Bose–Hubbard model on the kagome bilayer at fixed chemical potential: moment bootstrap

Each site of the infinite kagome bilayer (one layer directly above the other) holds any number of bosons, n = b†b. A site has 4 in-plane bonds and 1 interlayer bond.
H = −Σ_in-plane (b_i†b_j + h.c.) − Σ_interlayer (b_i†b_j + h.c.) + 20 Σ n_i(n_i − 1) − 16 Σ n_i.
Bound e, the lowest energy per site over all particle numbers.

Bounds and proved ranges are rounded outwards (lower ends down, upper ends up). Gaps come from the rounded bounds.

For a first lower bound, dropping (b_i − b_j)†(b_i − b_j) ≥ 0 from every bond leaves 20n(n − 1) − 21n on each site. For n = 0, 1, 2, … this convex function starts 0, −21, −2, 57, so e ≥ −21.

Trial states give the upper bounds −16 from mean-field theory, which has n = 1; −16.107 from a product of clusters of 3 sites. A pair gas starts from n = 1 everywhere, with energy −16. Exciting a bond to the normalized first-order correction to its two sites costs Δ = 40, with matrix element τ = 2 on in-plane and interlayer bonds. Let ψ be the square root of a distribution that excites disjoint bonds with weight y² each, y = 0.049. As ψ ≥ 0 and no off-diagonal element of H is positive, other hops can be dropped, and a bond that is excited with probability w adds at most w(Δ − 2τ/y). The monomer–dimer recursion gives w ≥ 0.002350. With 2 and 1/2 bonds per site that adds at most −0.244, so e ≤ −16.244.

The bootstrap works with the moments of a large periodic lattice's ground state, which stays a ground state when averaged over the space group, complex conjugation and the global phase. Let 1 be a neighbour of site 0 across an in-plane bond and 2 be a neighbour across an interlayer bond, and average over the choices. Then
e = −16⟨n⟩ + 20⟨b†²b²⟩ − 4⟨b₀†b₁⟩ − ⟨b₀†b₂⟩.
Minimizing this under constraints that the ground state obeys gives a lower bound. For any operators O, the matrix ⟨O†O′⟩ is positive (positivity), and ⟨[H, O]⟩ = 0 (stationarity). As no O can lower the energy, the matrix G(O, O′) = ½⟨O†[H, O′] + O′†[H, O]⟩ is positive too (stability). For example,
G(b, b) = 16⟨n⟩ − 40⟨b†²b²⟩ + 4⟨b₀†b₁⟩ + ⟨b₀†b₂⟩
G(b†, b†) = −16 + 64⟨n⟩ + 40⟨b†²b²⟩ − 4⟨b₀†b₁⟩ − ⟨b₀†b₂⟩
G(n, n) = 4⟨b₀†b₁⟩ + ⟨b₀†b₂⟩
G(b², b²) = −8⟨b†²b²⟩ − 80⟨b†³b³⟩ + 8⟨b₀†²b₀b₁⟩ + 2⟨b₀†²b₀b₂⟩
G(b†b², b†b²) = −24⟨b†²b²⟩ − 104⟨b†³b³⟩ − 40⟨b†⁴b⁴⟩ + 8⟨b₀†²b₀b₁⟩ + 2⟨b₀†²b₀b₂⟩ + 4⟨b₀†³b₀²b₁⟩ + ⟨b₀†³b₀²b₂⟩
G(b†², b†²) = 16 + 512⟨n⟩ + 488⟨b†²b²⟩ + 80⟨b†³b³⟩ − 16⟨b₀†b₁⟩ − 4⟨b₀†b₂⟩ − 8⟨b₀†²b₀b₁⟩ − 2⟨b₀†²b₀b₂⟩
G(b, b†b²) = −24⟨b†²b²⟩ − 40⟨b†³b³⟩ + 4⟨b₀†²b₀b₁⟩ + ⟨b₀†²b₀b₂⟩

The first rung is positivity for the operators 1, b₀², b₀³, and b, b† and n on site 0 and its 5 neighbours. Later rungs add stationarity and stability, which grow with the moments in use, and these groups of operators with their adjoints (not counting any that the first rung has):
hops (10 operators): b_i†b_j, n_j on bonds at site 0
far (24 operators): b within two steps
cubics (52 operators): b_i, n_i b_i, n_i b_j, b_i†b_j² on the hops' bonds
pairs (21 operators): b_i², b_i b_j there
quartics (31 operators): b_i†²b_i², b_i†²b_i b_j, n_i n_j there
integers: ⟨O†(n₀ − m)(n₀ − m − 1)O′⟩ is positive, for m = 0…3 and O of degree 2 or less
Each dual certificate is checked in interval arithmetic. Its residual is controlled by a priori bounds ⟨b†ᵏbᵏ⟩ ≤ 1.6, 0.81, 0.18, 0.069, … for k = 1, 2, …, which follow from G(bᵏ, bᵏ) ≥ 0.

Each row keeps the earlier constraints. Where there was a choice, the first column shows the gap that each candidate would leave, and the best was taken. Gaps to −16.244 are relative to the size of the best trial state's retained hopping energy, which is 0.480.
gap if added | added | moments | largest matrix | e ≥ | gap | seconds (other candidates excluded)
– | first rung | 13 | 7 | −21.013 | 994% | 0.03
– | stationarity and stability | 23 | 7 | −21.013 | 994% | 0.02
hops 111%, far 994%, cubics 70%, pairs 993%, quartics 763%, integers 990% | cubics | 108 | 32 | −16.578 | 70% | 0.07
hops 38%, far 58%, pairs 66%, quartics 38%, integers 30% | integers | 175 | 32 | −16.386 | 30% | 0.2
hops 29%, far 14%, pairs 29%, quartics 30% | far | 266 | 44 | −16.312 | 14% | 0.5
hops 14%, pairs 14%, quartics 14% | hops | 317 | 44 | −16.311 | 14% | 1
pairs 14%*, quartics 11% | quartics | 1121 | 48 | −16.299 | 11% | 6
– | pairs | 1121 | 48 | −16.299 | 11% | 6
The last rung has 106 stationarity equations. Its gap is 85% without stability, 31% without cubics, 26% without far, 14%* without quartics, 13% without hops, 12% without integers and still 11% without stationarity or without pairs. An asterisk means that the solver stalled short of the optimum, and the entry is the best that was certified with those constraints or some of them.

Some optimal moments of the first and last rungs follow. They are uncertified, and quantities at an optimum use their unrounded values. Extremizing a moment on the last rung, with the energy held below the best trial state's, proves a range for it. A dash marks a first-rung moment that isn't in e, or a range that wasn't calculated.
moment | first rung | last rung | proved range
⟨n⟩ | 1.025 | 0.999 | 0.991 to 1.003
⟨b†²b²⟩ | 0.026 | 0.019 | 0.011 to 0.023
⟨b₀†b₁⟩ | 1.025 | 0.140 | 0.096 to 0.161
⟨b₀†b₂⟩ | 1.025 | 0.139 | –
⟨n₀n₁⟩ | – | 0.995 | –
⟨b†³b³⟩ | – | 0.0001 | –
At the last optimum, G(b, b†b²)² ≤ G(b, b) G(b†b², b†b²) reads 0.112² ≤ 15.9 × 0.245. The bounds leave open whether the density is exactly 1. Maximizing e under the same constraints, with no trial state, gives e ≤ −16.024. In all, −16.299 ≤ e ≤ −16.244.

With stationarity, stability, cubics, integers and far added, at other chemical potentials:
coefficient of Σ n | e ≥ | trial state's e | ⟨n⟩
4 | −0.150 | −0.065 | 0.06 to 0.27
−6 | −6.36 | −6.24 | 0.83 to 1.01
−26 | −26.326 | −26.244 | 0.996 to 1.035
−36 | −38.64 | −37.45 | 1.14 to 1.68